Delsarte–Yudin bounds for 17 particles on the sphere S⁶ with the attractive–repulsive power law r⁶ − 10r²

N = 17 classical particles lie on the unit sphere in ℝ⁷, and r is the chord between two. The energy E sums r⁶ − 10r² over all 136 pairs, and E₀ is its minimum. Particles may coincide.

Bounds are rounded outwards (lower ones down, upper ones up). Gaps and the slack on the trial come from the printed bounds.

Write r⁶ − 10r² as f(t), with t = x·y = 1 − r²/2. The zonal polynomials of S⁶ are P₁ = t, P₂ = (7t² − 1)/6, P₃ = (3t³ − t)/2, P₄ = (33t⁴ − 18t² + 1)/16, P₅ = (143t⁵ − 110t³ + 15t)/48, … By the addition theorem, each structure factor S_k = 1 + (2/17) Σ_pairs P_k(t) is a sum of squares. For h = Σ c_k P_k,
E = 144.5 c₀ − 8.5 h(1) + Σ_pairs (f − h) + 8.5 Σ_(k≥1) c_k S_k,
so E₀ ≥ 144.5 c₀ − 8.5 h(1) if h ≤ f and c₁, c₂, … ≥ 0. Numerically f = −8.57 − 6.67 P₁ + 20.6 P₂ − 5.33 P₃. The negative P₁ term rules out h = f.

Linear programs find h, and interval arithmetic proves h ≤ f. The dual optimum (uncertified) gives a particle w partners at each contact point t, and its first negative S_k shows the least degree worth trying next.
degree | t (w) with w ≥ 0.01 | f(t) | lower bound | next S_k ≤ −0.002 (k ≤ 14) | seconds
1 | 0.087 (16) | −12.172 | −1656 | S₂ = −1.5 | 0.05
2 | 0.225 (15.3), 1 (0.65) | −11.776, 0 | −1536.4 | – | 0.06

The best of 300 descents puts the particles on 7 sites, to within r = 0.02: 3 sites holding 3 and 4 sites holding 2. Pairs of sites lie at t = 0.087 (×21). Its S_k start 3.8, 0.25, 1.9, 3.3, 2.9, 2.2. Its verified energy gives −1536.4 ≤ E₀ ≤ −1497.1. Random positions average −1165.7, so the correlation energy (the amount that the upper bound saves) is 331.4. Relative to the correlation energy, the gap is 48% at degree 1 and 12% at 2.

A short certificate is exactly
h = −10.633 + 10.63 P₂,
with h ≤ f proved on 10 subintervals. It has h(1) = −0.003 against f(1) = 0, so E₀ ≥ −1536.5. Its slack on the trial is 39.4. From unrounded values, S₂ supplies 56.5% of that. The table shares out the rest, assigning the trial's pairs to the nearest local minimum of f − h.
t | P₂ | f | h | pairs | share of slack
0.225 | −0.108 | −11.776 | −11.777 | 123 | 43.4%
1 | 1 | 0 | −0.003 | 13 | 0.1%

The same h gives E₀ ≥ −5.3165N² + 0.0015N for every N.
N | lower | trial's sites × occupancy | upper
15 | −1196.2 | 1×3 + 6×2 | −1168.4
16 | −1361.0 | 2×3 + 5×2 | −1326.7
17 | −1536.5 | 3×3 + 4×2 | −1497.1
18 | −1722.6 | 4×3 + 3×2 | −1679.6
19 | −1919.3 | 5×3 + 2×2 | −1874.4

Must particles come close? If all pairs have r ≥ r₀, h ≤ f is only needed there, and degree 14 gives E ≥ −1534.5 for r₀ = 0.4, E ≥ −1533.4 for r₀ = 0.5 and E ≥ −1532.0 for r₀ = 0.6. The upper bound isn't exceeded, so this decides nothing.